Ground state of 28 particles with the Riesz repulsion 1/r² on a ring torus

28 identical classical particles lie on the torus (ρ − 1.25)² + z² = 1 (ρ is the distance from the z axis). Each of the 378 pairs adds v = 1/r², with r the straight-line distance. Enclose the lowest energy E₀ over all configurations.

Bounds are rounded outwards (lower ones down, upper ones up). Gaps come from the printed bounds.

The tangent in r² at r = 3.24 gives v ≥ 0.19051 − 0.0090745r² (rounded outwards). All points lie in a ball of squared radius 5.0625, so Σ_pairs r² ≤ 3969, and E₀ ≥ 35.9. A regular 28-gon at ρ = 2.25 has the distances 0.504, 1.001, 1.486, 1.952, 2.394, 2.806, 3.182, 3.518, 3.81, 4.054, 4.247, 4.387, 4.472, 4.5. Unrounded, they give v = 3.94, 0.997, 0.453, 0.262, 0.174, 0.127, 0.0988, 0.0808, 0.0689, 0.0608, 0.0554, 0.0520, 0.0500, 0.0494, so E₀ ≤ 180.5.

The best of 600 numerical descents (point group D4), with its particles grouped by place on the meridian, and with distances and energies from the unrounded positions:
particles | ρ | z | azimuths φ (°) | nearest r | Σv within
4 | 1.241 | 1 | 0 90 180 270 | 1.209 | 1.624
4 | 1.855 | 0.796 | 48 138 228 318 | 1.222 | 0.727
4 | 2.183 | 0.36 | 14 104 194 284 | 1.209 | 0.525
4 | 2.25 | 0 | 73 163 253 343 | 1.245 | 0.494
4 | 2.183 | −0.36 | 42 132 222 312 | 1.209 | 0.525
4 | 1.855 | −0.796 | 8 98 188 278 | 1.222 | 0.727
4 | 1.241 | −1 | 56 146 236 326 | 1.209 | 1.624
Pairs between rows add 75.269. The total, verified and rounded up, gives E₀ ≤ 81.52.

Let K(x, x′) = Σ_m K_m(s, s′) cos m(φ − φ′), s being the place on the meridian. If each K_m is a positive semidefinite form in a few functions of s, then Σ_ij K, with i = j included, is a sum of squares. Subtracting it and sharing the one-body terms among the pairs gives E₀ ≥ 378 min [v − 2K(x, x′) + W(x) + W(x′)] with W = −K(x, x)/27. With functions adapted to the trial configuration above, a semidefinite program picks K at sampled positions, and the minimum is then bounded rigorously on small cells that cover all positions. Its dual, the relaxed optimum, is a pair distribution that no configuration need have. The table gives its (uncertified) particle count and mean z in zones cut midway between the rows above, omitting zones with under 0.01 and merging neighbours whose means nearly coincide. Gaps are relative to 28a|v′(a)| = 38.2, with a = 1.21 the median nearest distance.
functions for m = 0, 1, … | relaxed optimum | lower bound | gap | seconds
4 3 2 1 | 1.74 at 0.99, 12.26 at 0.49, 0.04 at −0.02, 12.22 at −0.49, 1.74 at −0.99 | 64.0 | 46% | 6.5
6 4 3 3 2 1 | 2.87 at 0.99, 4.27 at 0.81, 5.27 at 0.37, 3.01 at −0.05, 5.89 at −0.36, 3.9 at −0.86, 2.79 at −0.99 | 75.22 | 16% | 5.8
9 7 5 4 4 3 2 1 1 | 3.35 at 0.99, 5.03 at 0.78, 3.32 at 0.38, 4.44 at 0.02, 3.38 at −0.39, 4.86 at −0.76, 3.62 at −0.98 | 80.31 | 3.2% | 9.3
12 11 9 7 7 6 5 4 3 2 2 1 | 4.31 at 1, 3.24 at 0.73, 6 at 0.4, 1.13 at −0.03, 5.55 at −0.4, 3.45 at −0.73, 4.32 at −1 | 81.18 | 0.89% | 14
13 12 11 10 8 8 7 6 5 4 3 3 2 1 1 | 4.01 at 0.99, 3.59 at 0.76, 5.93 at 0.39, 1.08 at −0.02, 5.79 at −0.39, 3.66 at −0.76, 3.94 at −0.99 | 81.20 | 0.84% | 18

A harmonic costs nothing on a thin ring where its own sum vanishes. On the trial's first row of 4, the unrounded angles give Σ_ij cos m(φ − φ′) = 0, 0, 0, 16, 0, 0, 0, 16, 0, 0, 0, 16, 0, 0 for m = 1 to 14. Of the best kernel's gap of 0.32 (with shares from unrounded values), 21% is the trial's Σ_ij K, led by m = 4 (12%) and m = 8 (7%). Passing from sampled positions to whole cells loses 32%, and the rest is pairs above the minimum.

In all, 81.20 ≤ E₀ ≤ 81.52, a gap of 0.84% against the tangent's 119%.